Confining the equilibrium size of ³A₁g in two electrons on four charges 1/2 (square)

Two electrons move in the continuum around fixed point charges: X(1), X(2), X(3) and X(4) go round a square of side R. In atomic units Ĥ = h₁ + h₂ + 1/r₁₂ + C/R, with h = −∇²/2 − (1/2)/r_X(1) − (1/2)/r_X(2) − (1/2)/r_X(3) − (1/2)/r_X(4). Here C/R is the centres' exact repulsion, so C is 4·(1/4)/1 + 2·(1/4)/1.414 ≈ 1.354. The point group is D4h, with X(1) at (0.71, 0, 0)R, X(2) at (0, 0.71, 0)R, X(3) at (−0.71, 0, 0)R and X(4) at (0, −0.71, 0)R. E(R) is the lowest level in ³A₁g (totally symmetric). Where is its minimum, with the shape held fixed?

Bounds are rounded outwards (lower ones down, upper ones up), C is rounded down in the bound for small R, and each chord's constant term comes from its rounded slope. Gaps and percentages come from the printed numbers, and the gaps are rounded up.

At each size, h is replaced by certified lower bounds on its levels, and 1/r₁₂ by the smaller (Q r₁₂ Q)⁻¹ on a set Q of orbital pairs. That is Bazley's lower bound on E, and it also gives a ρ below the next level. A normalized ψ of K correlated Gaussians gives the upper bound λ, with residual r = (Ĥ − λ)ψ. For a shift c that makes Ĥ + c positive, (Ĥ − E)(Ĥ − ρ)/(Ĥ + c) ≥ 0. This weighted form of Temple's inequality puts E within the gap μ(ρ + c)/(ρ − λ) of λ, for a certified μ ≥ ⟨r|(Ĥ + c)⁻¹|r⟩, rounded up far enough to cover the rounding of λ. An uncertified scan with a small basis locates the well and guides the choice of sizes. At R = 2.7, where ρ = −0.304 and c = 1.509:

K | λ | weighted gap
8 | −0.3094 | 0.000790·1.205/0.0054 ≤ 0.1763
16 | −0.3097 | 0.000185·1.205/0.0057 ≤ 0.0392
32 | −0.30985 | 2.62×10⁻⁵·1.205/0.00585 ≤ 0.00540
64 | −0.309866 | 2.78×10⁻⁶·1.205/0.005866 ≤ 0.000572
128 | −0.309866 | 5.22×10⁻⁷·1.205/0.005866 ≤ 0.000108

The well's lowest upper bound is U = −0.309866, at R = 2.7. Other sizes, each with its own c, can do with fewer Gaussians where they lie well above that:

R | Bazley | ρ | K | λ | weighted gap | best lower bound L | seconds
1.5 | −0.2317 | −0.199 | 8 | −0.2304 | 0.000622·1.809/0.0314 ≤ 0.0359 | −0.2317 | 17
2.35 | −0.3073 | −0.298 | 64 | −0.306435 | 2.23×10⁻⁶·1.317/0.008435 ≤ 0.000349 | −0.306784 | 32
2.62 | −0.3106 | −0.303 | 128 | −0.3096837 | 5.26×10⁻⁷·1.211/0.0066837 ≤ 0.0000954 | −0.3097791 | 82
2.7 | −0.3108 | −0.304 | 128 | −0.309866 | 5.22×10⁻⁷·1.205/0.005866 ≤ 0.000108 | −0.309974 | 85
2.81 | −0.3105 | −0.304 | 128 | −0.3096862 | 4.75×10⁻⁷·1.165/0.0056862 ≤ 0.0000974 | −0.3097836 | 82
3.1 | −0.3085 | −0.303 | 128 | −0.307413 | 5.07×10⁻⁷·1.091/0.004413 ≤ 0.000126 | −0.307539 | 80
3.8 | −0.2970 | −0.295 | 8 | −0.2956 | 0.00137·0.829/0.0006 ≤ 1.8929 | −0.2970 | 18
4.5 | −0.2929 | −0.294 | 32 | −0.282 | no bound | −0.2929 | 17
9.5 | −0.2402 | −0.241 | 32 | −0.219 | no bound | −0.2402 | 13
20 | −0.2016 | −0.203 | 8 | −0.1948 | no bound | −0.2016 | 12
42 | −0.2551 | −0.256 | 32 | −0.173 | no bound | −0.2551 | 22
90 | −0.2351 | −0.236 | 32 | −0.163 | no bound | −0.2351 | 25

Scaling lengths by R turns R²Ĥ into a kinetic energy plus R times a fixed potential, so R²E is concave and lies above its chords. Between sizes a and b, R²(E − U) is therefore at least its own chord less |U|(R − a)(b − R). Give each size with L > U the reach w = R√((L − U)/|U|), rounded down. By Cauchy–Schwarz, E stays above U between two sizes whose reaches add up to more than the step between them:

R | L − U | w | w + next w, against the step
1.5 | 0.078166 | 0.753 | 0.987 > 0.85
2.35 | 0.003082 | 0.234 | 0.2778 > 0.27
2.62 | 0.0000869 | 0.0438 | —
2.7 | −0.000108 | no reach | —
2.81 | 0.0000824 | 0.0458 | 0.3138 > 0.29
3.1 | 0.002327 | 0.268 | 1.042 > 0.7
3.8 | 0.012866 | 0.774 | 1.824 > 0.7
4.5 | 0.016966 | 1.05 | 5.55 > 5
9.5 | 0.069666 | 4.5 | 16.3 > 10.5
20 | 0.108266 | 11.8 | 29.4 > 22
42 | 0.054766 | 17.6 | 61.8 > 48
90 | 0.074766 | 44.2 | —

For small R, uniting the centres and dropping the electrons' repulsion (1s 2s, charge 2) gives E ≥ −2.5 + 1.3535/R, which is at least −0.25 up to R = 0.6. Its reach there is 0.263, and 1.016 > 0.9 joins it to R = 1.5. For large R, the lowest level of h is above −0.1401 at R = 90 and never falls on stretching (Lieb and Simon), so from there on E ≥ −0.2802 > U. Over all R, then, E is lowest between R = 2.62 and 2.81 (±3.5%). The chords there, rounded down to R²E ≥ 2.237911 − 1.665786R and 2.314872 − 1.694290R, keep E above −0.30999 and −0.31002, so that minimum is in [−0.31002, −0.309866]. The minimum is between 0.059866 and 0.06002 below separated centres with one 1s electron on a charge 1/2 and one 1s electron on another charge 1/2 (−1/8 − 1/8 = −0.25), a depth known to ±0.13%. Other ways of breaking up, or of changing shape, may lie lower. Bazley's bounds alone first exceed U at R = 2.35 and 3.1, going outwards.